Four spinless fermions in a box with a barrier, in one dimension

Four spinless fermions (ħ = m = 1) move in the continuum between hard walls at x = ±4, in the potential v(x) = χ[−0.25, 0.25], where χ is 1 on its interval and 0 elsewhere. They have the Gaussian repulsion w(r) = 2 exp(−r²). E is the lowest level, and E′ the second level.

Bounds, including those on one-particle levels and Onsager's cost, are rounded outwards (lower ones down, upper ones up). Tabulated gaps come from the printed numbers.

The lowest one-particle levels are:
orbital | free wavenumber | energy to first order in v | certified at least
1 | (1/8)π | 0.077 + 0.125 | 0.168
2 | (1/4)π | 0.308 + 0.002 | 0.309
3 | (3/8)π | 0.694 + 0.121 | 0.813
4 | (1/2)π | 1.234 + 0.006 | 1.239
5 | (5/8)π | 1.928 + 0.115 | 2.047
6 | (3/4)π | 2.776 + 0.013 | 2.788
Dropping w gives E ≥ 0.168 + 0.309 + 0.813 + 1.239 = 2.529.

Onsager: w is positive definite, so the four particles with countercharges 0.9, 0.9, 0.9 and 0.9 at −2.75, −1, 1 and 2.75 have energy ≥ 0, self-terms included. In place of their repulsion, v gains 0.9w(|x + 2.75|) + 0.9w(|x + 1|) + 0.9w(|x − 1|) + 0.9w(|x − 2.75|), at a cost of ½(4 + 0.9² + 0.9² + 0.9² + 0.9²)w(0) + 1.62w(1.75) + 0.81w(2) + 1.62w(3.75) + 0.81w(5.5) ≤ 7.422. The new levels give E ≥ 1.887 + 2.054 + 2.439 + 2.914 − 7.422 = 1.872, worse than dropping w.

A preliminary trial state gives E ≤ 3.34. Bazley's inequality w ≥ P[P(w + c)⁻¹P]⁻¹P − c holds for any projection P and shift c > 0. If P keeps the orbital products with energy under the cutoff 3.34 + 6c, all others stay at or above 3.34, and a finite matrix gives the bound. Projected singly, the pairs in the orbitals (1,2,3,4), even or odd under exchange, would trade means for harmonic means:
pair | number | ⟨w⟩ | 1/⟨1/(w + 0.1)⟩ − 0.1
(1,2) odd | 1 | 0.491 − 0.451 ≈ 0.040 | 0.010
(1,3) odd | 1 | 0.444 − 0.301 ≈ 0.143 | 0.034
(1,4) odd | 1 | 0.441 − 0.244 ≈ 0.197 | 0.051
(2,3) odd | 1 | 0.413 − 0.238 ≈ 0.175 | 0.040
(2,4) odd | 1 | 0.438 − 0.239 ≈ 0.199 | 0.042
(3,4) odd | 1 | 0.436 − 0.280 ≈ 0.156 | 0.026
First order is about 2.529 + 0.040 + 0.143 + 0.197 + 0.175 + 0.199 + 0.156 ≈ 3.439. The cutoff 3.94 keeps three states and gives 2.866. The best trial state's main configurations in the first eight orbitals have these uncertified weights.
orbitals | energy | in that matrix's lowest state | in the best trial state
(1,2,3,4) | 0.168 + 0.309 + 0.813 + 1.239 = 2.529 | 0.9966 | 0.9574
(1,2,4,5) | 0.168 + 0.309 + 1.239 + 2.047 = 3.763 | 0.0034 | 0.0216
(1,3,4,6) | 0.168 + 0.813 + 1.239 + 2.788 = 5.008 | left out | 0.0065
(2,3,4,5) | 0.309 + 0.813 + 1.239 + 2.047 = 4.408 | left out | 0.0042
(1,4,5,6) | 0.168 + 1.239 + 2.047 + 2.788 = 6.242 | left out | 0.0019
(1,2,3,6) | 0.168 + 0.309 + 0.813 + 2.788 = 4.078 | left out | 0.0018
(1,2,5,6) | 0.168 + 0.309 + 2.047 + 2.788 = 5.312 | left out | 0.0010
all others | – | under 0.0005 | 0.0056

Rayleigh–Ritz gives upper bounds, and gaps are relative to w's effect, 0.806.
c | cutoff | states | lower | upper | gap | time
0.1 | 3.94 | 3 | 2.86 | 3.41 | 68% | 30 ms
0.3 | 5.14 | 8 | 3.10 | 3.38 | 35% | 40 ms
0.7 | 7.54 | 30 | 3.276 | 3.350 | 9.2% | 40 ms
1.5 | 12.34 | 115 | 3.3303 | 3.3358 | 0.68% | 70 ms
3 | 21.34 | 470 | 3.334636 | 3.334678 | 0.0052% | 0.18 s
5 | 33.34 | 1351 | 3.334650 | 3.334676 | 0.0032% | 1.2 s
At the fixed cutoff 21.34, c = 0.15 gives 3.334448, c = 1.5 gives 3.334620, c = 3 gives 3.334636 and c = 3.3 gives only the omitted states' 21.34 − 6 × 3.3 = 1.54. Altogether 3.334650 ≤ E ≤ 3.334676. Even without w, the enclosures of the orbital energies would leave a gap of 2.7×10⁻⁵.

The same method encloses the other states.
state | bound without w | main orbitals and weight | lower | upper | minus E
second level | 3.337 | (1,2,3,5), 94% | 4.330868 | 4.330911 | [0.996192, 0.996261]
third level | 3.763 | (1,2,4,5), 90% | 4.858486 | 4.858516 | [1.523810, 1.523866]

Other repulsions give:
w | E | E′ − E
0.2 exp(−r²) | [2.62168, 2.62172] | [0.82890, 0.82900]
0.5 exp(−r²) | [2.75182, 2.75187] | [0.85899, 0.85911]
exp(−r²) | [2.95790, 2.95795] | [0.90707, 0.90720]
3 exp(−r²) | [3.67182, 3.67189] | [1.07696, 1.07715]